Moment hierarchy for the spin-1 Heisenberg model on a bond-depleted face-centred cubic lattice, J = (1, 1)

Spins 1 sit on an infinite face-centred cubic lattice with 1/6 of its bonds removed. Its 3D cell has two sites (A1, A2), and A2(1,0,0) is A2 shifted by (1,0,0) cells. Each cell's ten bonds form two symmetry classes:
class 1, J₁ = 1: A1–A2, A1–A2(1,0,0), A1–A2(0,−1,0), A1–A2(0,0,−1), A1–A2(1,−1,0), A1–A2(1,0,−1), A1–A2(0,−1,−1), A1–A2(1,−1,−1) (making a connected net)
class 2, J₂ = 1: A1–A1(1,0,0), A2–A2(0,1,0) (making chains)
H = Σ J Sᵢ·Sⱼ counts each bond once, with ħ = 1. Bound the ground-state energy per site, e.

Bounds and proved ranges are rounded outwards (lower ends down, upper ends up), and a tiny safety margin can shift even round values. Gaps and percentages come from the printed numbers.

Let c₁, c₂ be the means of ⟨S·S⟩ over each class. Then e = 4c₁ + c₂. Adding angular momenta shows 8c₁ ≥ −9 on an eight-arm star and 4c₁ + 2c₂ ≥ −4 on a tetrahedron (A1, A2, A1(−1,0,0), A2(0,−1,0)). Multiplying by 0.25 and 0.5 and summing gives e ≥ −4.2500.

Any state bounds e from above. These repeat a unit along the given cell vectors, perhaps with commuting or disjoint gates on top, so that interval arithmetic can evaluate them on the infinite lattice.
optimized unit | repeated by | e ≤
two unentangled spins | (1,0,0) (0,1,0) (0,0,1) | −3 + 10⁻⁶
two spins with 10 commuting gates exp(−iθSᶻSᶻ), one a bond, in local axes | (1,0,0) (0,1,0) (0,0,1) | −3.2948
one 10-site cluster | (1,2,0) (1,0,1) (1,−1,−1) | −3.1317
one 8-site cluster joined by two 3-site and one 2-site gate | (1,1,1) (1,1,−1) (0,2,0) | −3.1870

The matrix ⟨P†Q⟩ over any list of operators is positive semidefinite in every state. A ground state averaged over symmetries keeps its energy, so entries can be equated under translations and 16 point operations, and many vanish or coincide by spin symmetries and time reversal. Optimizing over the remaining entries, or moments, is a semidefinite program, whose dual certificate is verified in interval arithmetic. The list is centred on A1, with 1 included, and reach is the sum of an operator's sites' distances from the centre, in bonds. For example, with A1, A2, A1(1,0,0) as sites 0 to 2, the matrix's real part, summed over components, includes
P \ Q | S₀ | S₁ | S₂ | iS₀×S₁ | iS₀×S₂
S₀ | 2 | c₁ | c₂ | −c₁ | −c₂
S₁ | c₁ | 2 | ⟨S₁·S₂⟩ | c₁ | 0
S₂ | c₂ | ⟨S₁·S₂⟩ | 2 | 0 | c₂
iS₀×S₁ | −c₁ | c₁ | 0 | 4 − c₁ − ⟨(S₀·S₁)²⟩ | 2⟨S₁·S₂⟩ − Re⟨(S₀·S₁)(S₀·S₂)⟩
iS₀×S₂ | −c₂ | 0 | c₂ | 2⟨S₁·S₂⟩ − Re⟨(S₀·S₁)(S₀·S₂)⟩ | 4 − c₂ − ⟨(S₀·S₂)²⟩

rung | operators added (how many) | moments | e ≥ | relative gap to −3.2948 | uncertified c₁, c₂ | seconds
1 | Sᵢ to reach 1 (11) | 10 | −6.0001 | 82% | −2.000, 2.000 | <0.1
2 | Sᵢ·Sⱼ on bonds to reach 2 (22) | 44 | −6.0001 | 82% | −2.000, 2.000 | <0.1
3 | Sᵢ×Sⱼ on bonds to reach 2 (22) | 81 | −3.7210 | 13% | −1.131, 0.802 | <0.1
4 | rank-2 SᵢSⱼ on bonds to reach 2 (22) | 81 | −3.7005 | 12% | −1.152, 0.907 | <0.1
5 | products of spins two steps apart to reach 2 (225) | 952 | −3.4782 | 5.6% | −1.099, 0.918 | 0.8
6 | three-spin products to reach 2 (180) | 1274 | −3.4554 | 4.9% | −1.091, 0.907 | 2
7 | Sᵢ to reach 3 (145); Sᵢ·Sⱼ on bonds to reach 4 (172); Sᵢ×Sⱼ on bonds to reach 3 (88); rank-2 SᵢSⱼ on bonds to reach 3 (88) | 3833 | −3.3890 | 2.9% | −1.077, 0.918 | 17
Rank 2 is the symmetric traceless part of the tensor product, and pairs two steps apart get all three products. Three-spin products live on connected triples, as Sᵢ(Sⱼ·Sₖ) and Sᵢ·(Sⱼ×Sₖ). The levels of an eight-arm star require 8c₁ ≥ −9, but rungs 1, 2, 3 and 4 have −16.000, −16.000, −9.048 and −9.216. Rung 5 has −8.792.

Starting from rung 6's −3.4554, each group of operators is either dropped or extended by one shell, and the extensions' gains were used to choose rung 7:
operators | e ≥ if dropped | next reach (how many) | moments | e ≥ if extended
Sᵢ | −3.4834 | 2 (53) | 1274 | −3.4213
Sᵢ·Sⱼ on bonds | −3.4887 | 3 (88) | 1623 | −3.4543
Sᵢ×Sⱼ on bonds | −3.5681 | 3 (88) | 1963 | −3.4528
rank-2 SᵢSⱼ on bonds | −3.4571 | 3 (88) | 2294 | −3.4554
products of spins two steps apart | −3.5033 | not run | – | –
three-spin products | −3.4782 | not run | – | –
Dropping Sᵢ×Sⱼ on bonds costs most, 0.1127 or 70% of that rung's gap. Of the extensions that were run, that of Sᵢ gains most, 0.0341 or 21% of that rung's gap. Adding rank-2 SᵢSⱼ on bonds gained 0.0205 at first, but only 0.0017 of that is lost by dropping them now.

Rung 7 raises the −4.2500 worked out above to −3.3890, with a separate certificate that isn't printed. So −3.3890 ≤ e ≤ −3.2948, which is 0.2948 to 0.3890 below the unentangled state's −3. Minimizing and maximizing a mean under rung 6 and e ≤ −3.2948 bounds it too.
symmetry-averaged mean | rung 7, uncertified | best trial state | proved range
c₁ | −1.077 | −1.063 | −1.099 to −0.964
c₂ | 0.918 | 0.957 | ≥ 0.564
S·S on A1–A1(0,1,0) (2 steps) | 0.924 | not run | ≥ 0.596
S·S on A1–A1(0,0,1) (2 steps) | 0.952 | not run | ≥ 0.656
S·S on A1–A1(0,2,0) (3 steps) | 0.859 | not run | ≥ −0.362
S·S on A1–A2(0,0,1) (3 steps) | −0.919 | not run | −1.161 to −0.435

At other values of J₂, rung 6 and a state with commuting gates, its repeating unit and angles chosen afresh for each row, give these bounds, beside the rung's uncertified means:
J₂ | e ≥ | e ≤ | relative gap | c₁ | c₂ | S·S on A1–A1(0,1,0)
0.25 | −4.1547 | −4.0160 | 3.5% | −1.10 | 0.95 | 0.96
0.5 | −3.9184 | −3.7749 | 3.8% | −1.10 | 0.94 | 0.95
0.75 | −3.6849 | −3.5345 | 4.3% | −1.10 | 0.93 | 0.94
1.25 | −3.2330 | −3.0558 | 5.8% | −1.08 | 0.87 | 0.90
1.5 | −3.0271 | −2.8177 | 7.4% | −1.04 | 0.76 | 0.82
2 | −3.1574 | −2.3445 | 35% | −0.15 | −1.28 | 0.02